A lower bound worked in full for 1,2,3-triazine (C₃H₃N₃), (4e, 4o)

The model geometry is planar C2v, with these bond lengths in Å: C1–C2, C1–C3 1.39; C2–N1, C3–N3 1.33; N1–N2, N2–N3 1.29; C1–H1 1.08; C2–H2, C3–H3 1.08. Angles: C3–C1–C2 115°, N1–C2–C1 121°, H2–C2–C1 123°. H is the Coulomb Hamiltonian of 4 electrons in the 4 natural orbitals of a ¹A₁ CASSCF/def2-SVP solution, with 19 inner orbitals (11 a₁, 1 b₁, 7 b₂) kept full.

Orbitals (C2v labels; main atomic weights):
1 (a₂): π(C–N); N1/N3 2p 58%, C2/C3 2p 41%
2 (b₁): π(N–N); N2 2p 50%, N1/N3 2p 41%
3 (b₁): π*(N–N); N2 2p 48%, N1/N3 2p 43%
4 (a₂): π*(C–N); C2/C3 2p 57%, N1/N3 2p 41%

With E_pq = Σ_σ a†_pσ a_qσ, and leaving out the constant energy of the nuclei and inner orbitals, H = Σ h_pq E_pq + ½ Σ (pq|rs)(E_pq E_rs − δ_qr E_ps). The integrals below, rounded to whole millihartrees (mEh), define this finite model, whose lower bounds say nothing about the continuum. Those not related to them by permutation symmetry are zero.
h₁₁ = −1394, h₂₂ = −1563, h₃₃ = −1210, h₄₄ = −1058, h₁₄ = −138, h₂₃ = −78
(11|11) = 356, (22|22) = 442, (33|33) = 479, (44|44) = 358, (11|22) = 327, (11|33) = 340, (11|44) = 349, (22|33) = 452, (22|44) = 315, (33|44) = 328
(12|12) = 57, (13|13) = 71, (14|14) = 88, (23|23) = 121, (24|24) = 54, (34|34) = 52
(11|14) = 35, (11|23) = −32, (12|13) = −60, (12|24) = 53, (12|34) = −51, (13|24) = −57, (13|34) = 58, (14|22) = 76, (14|23) = −6, (14|33) = 84, (14|44) = 18, (22|23) = 82, (23|33) = 82, (23|44) = −33, (24|34) = −50

Enclose its lowest singlet energy E by a trial state and a certificate short enough to check.

Energy bounds are rounded outwards (lower ones down, upper ones up), and floors on eigenvalues and the certificate's constant are rounded down. Gaps come from the printed energies.

The determinant Φ with occupations |2200⟩ has E₀ = 2h₁₁ + 2h₂₂ + (11|11) + (22|22) + 4(11|22) − 2(12|12) = −3922. These orthogonal functions have its spin:
E₃₂²Φ/2, with coupling to Φ (23|23) = 121, lies −2h₂₂ + 2h₃₃ − (22|22) + (33|33) − 4(11|22) + 4(11|33) + 2(12|12) − 2(13|13) = 767 above it
E₃₁E₄₂Φ, with squared norm 4 and coupling to Φ 4(13|24) − 2(14|23) = −216
E₄₁²Φ/2, with coupling to Φ (14|14) = 88
E₃₁²Φ/2, with coupling to Φ (13|13) = 71
E₃₁²E₄₂²Φ/4, with coupling to Φ 0
On Φ and these, H − E₀ has the lower triangle [0; 121, 767; −216, 114, 3096; 88, 0, 114, 632; 71, 57, −126, 52, 863; 0, 88, −216, 121, 54, 1431]. The coefficients 1, −0.16, 0.08, −0.14, −0.05, 0.03 give E ≤ −3922 − 55.6218/1.0742 ≤ −3973.77. Full CI, which is numerically exact, gives E ≤ −3977.928, so the correlation energy E₀ − E is 55.928 mEh.

On 4 electrons, H is a sum over pairs of K = (h + h′)/3 + v, where h and h′ act on the pair's two electrons and v is their repulsion. A singlet has on average 3 singlet and 3 triplet pairs. Each costs at least K's lowest eigenvalue for its spin (the D condition). The normalized pair 11 has 2×(−1394)/3 + 356 = −573.3, and 12 has (−1394 − 1563)/3 + 327 ± 57. Here are K's blocks, as rounded lower triangles, each with a floor on its eigenvalues that was proved by exact elimination.
Singlet 11, 14, 22, 23, 33, 44: [−573.3; −15.6, −380.3; 57.0, 75.0, −600.0; −84.9, −108.0, 79.2, −351.3; 71.0, 82.0, 121.0, 79.2, −327.7; 88.0, −39.6, 54.0, −70.7, 52.0, −347.3] ≥ −719.1
Singlet 12, 13, 24, 34: [−601.7; −118.0, −457.0; 83.0, −57.0, −504.7; −63.0, 96.0, −109.0, −376.0] ≥ −682.0
Triplet 12, 13, 24, 34: [−715.7; 2.0, −599.0; 23.0, −45.0, −612.7; −51.0, 20.0, −9.0, −480.0] ≥ −731.6
Triplet 14, 23: [−556.3; 6.0, −593.3] ≥ −594.3
So E ≥ −3×719.1 − 3×731.6 = −4352.1, a gap of 669% of the correlation energy.

Holes give the Q condition. The full shell has the Fock elements F₁₁ = −1394 + 356 + 2×327 − 57 + 2×340 − 71 + 2×349 − 88 = 778, F₂₂ = −1563 + 442 + 2×327 − 57 + 2×452 − 121 + 2×315 − 54 = 835, F₃₃ = −1210 + 479 + 2×340 − 71 + 2×452 − 121 + 2×328 − 52 = 1265, F₄₄ = −1058 + 358 + 2×349 − 88 + 2×315 − 54 + 2×328 − 52 = 1090, F₁₄ = 124 and F₂₃ = 66, and the energy tr(h + F) = −1257. Its 4 holes have −F for h and the same repulsion, and form 3 singlet and 3 triplet pairs.
Singlet 11, 14, 22, 23, 33, 44: [−162.7; −9.0, −185.7; 57.0, 75.0, −114.7; −84.9, −108.0, 84.9, −127.0; 71.0, 82.0, 121.0, 84.9, −364.3; 88.0, −33.0, 54.0, −70.7, 52.0, −368.7] ≥ −502.6
Singlet 12, 13, 24, 34: [−153.7; −114.0, −270.0; 87.7, −57.0, −272.7; −63.0, 100.7, −105.0, −405.0] ≥ −484.3
Triplet 12, 13, 24, 34: [−267.7; 6.0, −412.0; 18.3, −45.0, −380.7; −51.0, 15.3, −5.0, −509.0] ≥ −522.0
Triplet 14, 23: [−361.7; 6.0, −369.0] ≥ −372.4
So E ≥ −1257 − 3×502.6 − 3×522.0 = −4330.8, a gap of 631%.

Subtracting squares first does better. Let γ_pq = ⟨E_pq⟩ and Γ_pq,rs = Σ_στ ⟨a†_pσ a†_qτ a_sτ a_rσ⟩ = Γ_qp,sr = Γ_rs,pq in a real state, so that ⟨H⟩ = Σ h_pq γ_pq + ½ Σ (pr|qs) Γ_pq,rs. ‖B‖² is ⟨B†B⟩ summed over any spin components, P†_pq = a†_p↑a†_q↓ + a†_q↑a†_p↓ (one term if p = q), and σ_pq = a†_p σ a_q with Pauli's matrices.
s₁ = ‖P†₁₂ − 0.8P†₁₃ + 0.67P†₂₄ − 0.08P†₃₄‖² = 4.1906 − 1.64γ₁₁ − 1.4489γ₂₂ − 0.6464γ₃₃ − 0.4553γ₄₄ − 1.468γ₁₄ + 1.7072γ₂₃ + Γ₁₂,₁₂ + Γ₁₂,₂₁ + 0.64Γ₁₃,₁₃ + 0.64Γ₁₃,₃₁ + 0.4489Γ₂₄,₂₄ + 0.4489Γ₂₄,₄₂ + 0.0064Γ₃₄,₃₄ + 0.0064Γ₃₄,₄₃ − 1.6Γ₁₂,₁₃ + 1.34Γ₁₂,₂₄ − 1.6Γ₁₂,₃₁ − 0.16Γ₁₂,₃₄ + 1.34Γ₁₂,₄₂ − 0.16Γ₁₂,₄₃ − 1.072Γ₁₃,₂₄ + 0.128Γ₁₃,₃₄ − 1.072Γ₁₃,₄₂ + 0.128Γ₁₃,₄₃ − 0.1072Γ₂₄,₃₄ − 0.1072Γ₂₄,₄₃
s₂ = ‖P†₁₁ + 0.75P†₂₂ + 0.21P†₃₃ + 0.18P†₄₄‖² = 1.639 − γ₁₁ − 0.5625γ₂₂ − 0.0441γ₃₃ − 0.0324γ₄₄ + 0.5Γ₁₁,₁₁ + 0.28125Γ₂₂,₂₂ + 0.02205Γ₃₃,₃₃ + 0.0162Γ₄₄,₄₄ + 0.75Γ₁₁,₂₂ + 0.21Γ₁₁,₃₃ + 0.18Γ₁₁,₄₄ + 0.1575Γ₂₂,₃₃ + 0.135Γ₂₂,₄₄ + 0.0378Γ₃₃,₄₄
s₃ = ‖P†₂₃ + 0.55P†₂₂ − 0.51P†₁₁‖² = 2.5626 − 0.2601γ₁₁ − 1.3025γ₂₂ − γ₃₃ − 1.1γ₂₃ + 0.13005Γ₁₁,₁₁ + 0.15125Γ₂₂,₂₂ + Γ₂₃,₂₃ + Γ₂₃,₃₂ − 0.2805Γ₁₁,₂₂ − 1.02Γ₁₁,₂₃ + 1.1Γ₂₂,₂₃
s₄ = ‖P†₂₂ + 0.5P†₁₄ + 0.18P†₃₃‖² = 1.5324 − 0.25γ₁₁ − γ₂₂ − 0.0324γ₃₃ − 0.25γ₄₄ + 0.25Γ₁₄,₁₄ + 0.25Γ₁₄,₄₁ + 0.5Γ₂₂,₂₂ + 0.0162Γ₃₃,₃₃ + Γ₁₄,₂₂ + 0.18Γ₁₄,₃₃ + 0.18Γ₂₂,₃₃
s₅ = ‖E₁₃ − 0.91E₂₄ + 0.26E₃₁ − 0.24E₄₂‖² = 0.0676γ₁₁ + 0.0576γ₂₂ + γ₃₃ + 0.8281γ₄₄ + 1.0676Γ₁₃,₃₁ + 0.8857Γ₂₄,₄₂ + 0.52Γ₁₁,₃₃ − 0.9532Γ₁₂,₃₄ − 1.9448Γ₁₄,₃₂ + 0.4368Γ₂₂,₄₄
s₆ = ‖E₁₄ + 0.79E₂₃ + 0.25E₃₂ + 0.23E₄₁‖² = 0.0529γ₁₁ + 0.0625γ₂₂ + 0.6241γ₃₃ + γ₄₄ + 1.0529Γ₁₄,₄₁ + 0.6866Γ₂₃,₃₂ + 0.46Γ₁₁,₄₄ + 0.8634Γ₁₂,₄₃ + 1.695Γ₁₃,₄₂ + 0.395Γ₂₂,₃₃
s₇ = ‖σ₂₃ − 0.68σ₁₄ − 0.24σ₃₂ + 0.19σ₄₁‖² = 0.1083γ₁₁ + 0.1728γ₂₂ + 3γ₃₃ + 1.3872γ₄₄ − 0.997Γ₁₄,₁₄ − 0.4985Γ₁₄,₄₁ − 2.1152Γ₂₃,₂₃ − 1.0576Γ₂₃,₃₂ + 0.7752Γ₁₁,₄₄ − 1.4128Γ₁₂,₃₄ − 0.7064Γ₁₂,₄₃ + 2.9024Γ₁₃,₂₄ + 1.4512Γ₁₃,₄₂ + 1.44Γ₂₂,₃₃
s₈ = ‖E₁₂ − 0.84E₄₃ − 0.34E₁₃ + 0.12E₄₂‖² = 1.0144γ₂₂ + 0.8212γ₃₃ − 0.8816γ₂₃ + Γ₁₂,₂₁ + 0.1156Γ₁₃,₃₁ + 0.0144Γ₂₄,₄₂ + 0.7056Γ₃₄,₄₃ + 0.24Γ₁₂,₂₄ − 0.68Γ₁₂,₃₁ − 0.0816Γ₁₂,₃₄ − 1.68Γ₁₃,₂₄ + 0.5712Γ₁₃,₃₄ − 0.2016Γ₂₄,₄₃
s₉ = ‖E₂₁ − 0.75E₄₃ + 0.61E₂₄ − 0.1E₃₁‖² = 1.01γ₁₁ + 0.5625γ₃₃ + 0.3721γ₄₄ + 1.22γ₁₄ + Γ₁₂,₂₁ + 0.01Γ₁₃,₃₁ + 0.3721Γ₂₄,₄₂ + 0.5625Γ₃₄,₄₃ + 1.22Γ₁₂,₂₄ − 0.2Γ₁₂,₃₁ − 0.122Γ₁₂,₃₄ − 1.5Γ₁₄,₂₃ + 0.15Γ₁₄,₃₃ − 0.915Γ₂₃,₄₄

In ⟨H⟩ − 49s₁ − 112.3s₂ − 115.5s₃ − 84.6s₄ − 49s₅ − 36s₆ − 25.7s₇ − 38s₈ − 16s₉, these coefficients change:
constant: −4.1906×49 − 1.639×112.3 − 2.5626×115.5 − 1.5324×84.6 ≥ −815.03
γ₁₁: −1394 + 1.64×49 + 112.3 + 0.2601×115.5 + 0.25×84.6 − 0.0676×49 − 0.0529×36 − 0.1083×25.7 − 1.01×16 ≈ −1174.31
γ₂₂: −1563 + 1.4489×49 + 0.5625×112.3 + 1.3025×115.5 + 84.6 − 0.0576×49 − 0.0625×36 − 0.1728×25.7 − 1.0144×38 ≈ −1241.86
γ₃₃: −1210 + 0.6464×49 + 0.0441×112.3 + 115.5 + 0.0324×84.6 − 49 − 0.6241×36 − 3×25.7 − 0.8212×38 − 0.5625×16 ≈ −1243.91
γ₄₄: −1058 + 0.4553×49 + 0.0324×112.3 + 0.25×84.6 − 0.8281×49 − 36 − 1.3872×25.7 − 0.3721×16 ≈ −1129.08
γ₁₄: −276 + 1.468×49 − 1.22×16 ≈ −223.59
γ₂₃: −156 − 1.7072×49 + 1.1×115.5 + 0.8816×38 ≈ −79.1
Γ₁₁,₁₁: 178 − 0.5×112.3 − 0.13005×115.5 ≈ 106.83
Γ₁₂,₁₂: 327 − 49 = 278
Γ₁₂,₂₁: 57 − 49 − 38 − 16 = −46
Γ₁₃,₁₃: 340 − 0.64×49 = 308.64
Γ₁₃,₃₁: 71 − 0.64×49 − 1.0676×49 − 0.1156×38 − 0.01×16 ≈ −17.23
Γ₁₄,₁₄: 349 − 0.25×84.6 + 0.997×25.7 ≈ 353.47
Γ₁₄,₄₁: 88 − 0.25×84.6 − 1.0529×36 + 0.4985×25.7 ≈ 41.76
Γ₂₂,₂₂: 221 − 0.28125×112.3 − 0.15125×115.5 − 0.5×84.6 ≈ 129.65
Γ₂₃,₂₃: 452 − 115.5 + 2.1152×25.7 ≈ 390.86
Γ₂₃,₃₂: 121 − 115.5 − 0.6866×36 + 1.0576×25.7 ≈ 7.96
Γ₂₄,₂₄: 315 − 0.4489×49 ≈ 293
Γ₂₄,₄₂: 54 − 0.4489×49 − 0.8857×49 − 0.0144×38 − 0.3721×16 ≈ −17.9
Γ₃₃,₃₃: 239.5 − 0.02205×112.3 − 0.0162×84.6 ≈ 235.65
Γ₃₄,₃₄: 328 − 0.0064×49 ≈ 327.69
Γ₃₄,₄₃: 52 − 0.0064×49 − 0.7056×38 − 0.5625×16 ≈ 15.87
Γ₄₄,₄₄: 179 − 0.0162×112.3 ≈ 177.18
Γ₁₁,₂₂: 57 − 0.75×112.3 + 0.2805×115.5 ≈ 5.17
Γ₁₁,₂₃: −120 + 1.02×115.5 = −2.19
Γ₁₁,₃₃: 71 − 0.21×112.3 − 0.52×49 ≈ 21.94
Γ₁₁,₄₄: 88 − 0.18×112.3 − 0.46×36 − 0.7752×25.7 ≈ 31.3
Γ₁₂,₁₃: −64 + 1.6×49 = 14.4
Γ₁₂,₂₄: 106 − 1.34×49 − 0.24×38 − 1.22×16 = 11.7
Γ₁₂,₃₁: −120 + 1.6×49 + 0.68×38 + 0.2×16 = −12.56
Γ₁₂,₃₄: −114 + 0.16×49 + 0.9532×49 + 1.4128×25.7 + 0.0816×38 + 0.122×16 ≈ −18.09
Γ₁₂,₄₂: 152 − 1.34×49 = 86.34
Γ₁₂,₄₃: −12 + 0.16×49 − 0.8634×36 + 0.7064×25.7 ≈ −17.09
Γ₁₃,₂₄: −102 + 1.072×49 − 2.9024×25.7 + 1.68×38 ≈ −60.22
Γ₁₃,₃₄: 116 − 0.128×49 − 0.5712×38 ≈ 88.02
Γ₁₃,₄₂: −12 + 1.072×49 − 1.695×36 − 1.4512×25.7 ≈ −57.79
Γ₁₃,₄₃: 168 − 0.128×49 ≈ 161.73
Γ₁₄,₂₂: 106 − 84.6 = 21.4
Γ₁₄,₂₃: −102 + 1.5×16 = −78
Γ₁₄,₃₂: −114 + 1.9448×49 ≈ −18.7
Γ₁₄,₃₃: 116 − 0.18×84.6 − 0.15×16 ≈ 98.37
Γ₂₂,₂₃: 164 − 1.1×115.5 = 36.95
Γ₂₂,₃₃: 121 − 0.1575×112.3 − 0.18×84.6 − 0.395×36 − 1.44×25.7 ≈ 36.86
Γ₂₂,₄₄: 54 − 0.135×112.3 − 0.4368×49 ≈ 17.44
Γ₂₃,₄₄: −100 + 0.915×16 = −85.36
Γ₂₄,₃₄: −66 + 0.1072×49 ≈ −60.75
Γ₂₄,₄₃: −100 + 0.1072×49 + 0.2016×38 ≈ −87.09
Γ₃₃,₄₄: 52 − 0.0378×112.3 ≈ 47.76
Sharing each, unrounded, among its equal moments gives new integrals, and a new K.
Singlet 11, 14, 22, 23, 33, 44: [−569.21; −3.20, −372.57; 5.17, 15.13, −568.61; −1.55, −48.35, 7.48, −429.76; 21.94, 69.56, 36.86, 97.32, −357.96; 31.30, −27.24, 17.44, −60.36, 47.76, −398.36] ≥ −575.86
Singlet 12, 13, 24, 34: [−573.39; −12.26, −514.66; 11.76, −59.01, −515.21; −17.59, 87.61, −87.10, −447.44] ≥ −575.86
Triplet 12, 13, 24, 34: [−481.39; 0.30, −480.21; −0.06, −1.22, −479.41; −0.50, 0.41, −0.01, −479.18] ≥ −481.67
Triplet 14, 23: [−456.08; −29.65, −445.69] ≥ −480.99
So E ≥ −815.03 − 3×575.86 − 3×481.67 = −3987.62, a gap of 17%, and with the short trial state −3987.62 ≤ E ≤ −3973.77.

What each square buys, with the weights optimized afresh each time:
square | E ≥ with those up to it | E ≥ with all but it
s₁ | −4239 | −4068.1
s₂ | −4150.9 | −4132.5
s₃ | −4090.0 | −4098.6
s₄ | −4066.9 | −4037.0
s₅ | −4049.7 | −4051.9
s₆ | −4036.2 | −4023.9
s₇ | −4023.5 | −4008.9
s₈ | −4011.0 | −4018.7
s₉ | −3987.2 | −4011.0

A semidefinite program over all squares of aa, a†a† and a†a (DQG) certifies −3981.16 (a gap of 5.8%, in 0.02 s). Adding T1 and T2′, the sums of two squares of cubic operators whose three-electron terms cancel, gives −3977.943 (a gap of 0.027%, in 0.07 s).